A lower bound from overlapping impurity models for an octagonal antiprism in the attractive Hubbard model

The 16 sites have one orbital each, and the 32 bonds are 1–2–…–16, 1–3, 1–15, 1–16, 2–4, 2–16, 3–5, 4–6, 5–7, 6–8, 7–9, 8–10, 9–11, 10–12, 11–13, 12–14, 13–15 and 14–16. The Hamiltonian is H = −t Σ hᵢⱼ + U Σ nᵢ↑nᵢ↓, where hᵢⱼ = Σσ (c†ᵢσ cⱼσ + h.c.) hops along a bond. Here t = 1 and U = −3, so energies are in units of t.

We bound E₀, the lowest energy of this finite lattice model with 10 electrons, by writing H as small impurity models plus free electrons.

Bounds are rounded outwards (lower ones down, upper ones up). Gaps and their percentages come from the printed numbers.

The one-electron levels are −4, −3.262 (twice), −1.414 (twice), 0, 0.434 (twice), 0.649 (twice), 1.414 (twice), 2 (twice) and 2.180 (twice), so 10 free electrons close a shell below a gap of 1.414. The best determinant found gives −31.392 and a matrix-product state of bond dimension 320 gives E₀ ≤ −32.639. The difference, 1.247, serves as the correlation energy.

Let P be the spin-summed density matrix of free electrons at a temperature τ. For τ = 0.5, the best of seven tried for single sites, the chemical potential is −0.80 and the occupations, each rounded from its full value, are over 1.99, 1.99 (×2), 1.55 (×2), 0.34, 0.16 (×2), 0.11 (×2), 0.02 (×2) and 0.01 (×4). In P, site i is tied to just one other orbital, its bath fᵢ ∝ Σ Pᵢⱼcⱼ over j ≠ i. Since −3n↑n↓ = −1.5(n − 1)² − 1.5(n − 1), we take from H, for each site, the two-orbital piece −1.5(nᵢ − 1)² − vΣσ(c†ᵢσfᵢσ + h.c.) + a(nᵢ − 1) + b(Σσ f†ᵢσfᵢσ − 1), with fᵢ normalized. What remains has no interaction, and the lowest energies of all the parts add up to a lower bound, although the fᵢ overlap. A piece's lowest energy is taken over all electron numbers. Below, fᵢ is row i of 100P, rounded and without its smallest entries, for the first of the equivalent sites; v, a and b are tuned; and the slack is the piece's mean in the symmetry-averaged trial state less its bound.

sites | fᵢ ∝ | v | a | b | energy ≥ | slack
1, 2, 3, 4, 5, 6, 7, 8, 9, 10, 11, 12, 13, 14, 15, 16 | 45c₂ + 45c₁₆ + 32c₃ + 32c₁₅ − 11c₆ − 11c₁₂ + 6c₉ − 5c₅ − 5c₁₃ + 4c₄ + 4c₁₄ − 3c₇ − 3c₁₁ + 2c₈ + 2c₁₀ | 0.59 | 0.41 | 0.26 | −2.1739 | 0.074

The 16 pieces add up to at least −34.7824. H's one-body matrix less theirs has eigenvalues e = −3.1664, −2.4267 (twice), −0.8181, −0.8128 (twice), −0.7618 (twice), −0.5998 (twice), −0.0266 (twice), 0.5273 (twice) and 0.7325 (twice), and the remainder is Σ e(n − 1) over those orbitals, plus (U/2)(10 − 16) = 9. With 10 electrons Σ e(n − 1) is at least −8.582, so E₀ ≥ 9 − 8.582 − 34.7824 = −34.3644. The 16 pieces' slacks add up to 1.184, which is 69% of the 1.7254 between this and the upper bound. The pieces take so much hopping that the gap at the Fermi level shrinks from 1.414 to almost nothing in the remainder.

With P unrounded, τ sets how far the baths reach. A piece can also be a bond with its baths (orthogonalized to it and each other), any one-body terms and tuned shares of U. Each bound is found and verified in about 0.07 s for sites and 0.4 s for bonds, and gaps are shares of the correlation energy.

τ | neighbours' share of Σ Pᵢⱼ², i ≠ j | E₀ ≥ from 16 sites | gap | E₀ ≥ from 32 bonds | gap
0.1 | 87% | −35.246 | 209% | −34.202 | 125%
0.2 | 88% | −35.079 | 196% | −34.153 | 121%
0.3 | 90% | −34.784 | 172% | −34.042 | 113%
0.5 | 94% | −34.431 | 144% | −33.815 | 94%
0.7 | 97% | −34.489 | 148% | −33.710 | 86%
1 | 98% | −34.858 | 178% | −33.724 | 87%
2 | 99% | −35.444 | 225% | −33.880 | 100%

At τ = 0.7, the 64 connected triples with their baths (up to six orbitals, 27 s) give E₀ ≥ −33.146, a gap of 41%. Without baths, the bounds and gaps are −41.706 (727%) for sites, −38.319 (455%) for bonds, −36.465 (307%) for triples and −35.642 (241%) for connected sets of four. At best, −33.146 ≤ E₀ ≤ −32.639. At other U, the best of those temperatures give:

U | best determinant | E₀ ≤ | τ | E₀ ≥ from sites | gap | τ | E₀ ≥ from bonds | gap
−0.5 | −27.4859 | −27.5179 | 0.2 | −27.5828 | 203% | 0.1 | −27.5599 | 131%
−1 | −28.267 | −28.397 | 0.3 | −28.650 | 195% | 0.2 | −28.567 | 131%
−2 | −29.829 | −30.368 | 0.5 | −31.323 | 177% | 0.5 | −30.980 | 114%
−4 | −32.954 | −35.234 | 0.7 | −37.825 | 114% | 1 | −36.642 | 62%
−8 | −45.915 | −48.902 | 2 | −52.312 | 114% | 2 | −50.652 | 59%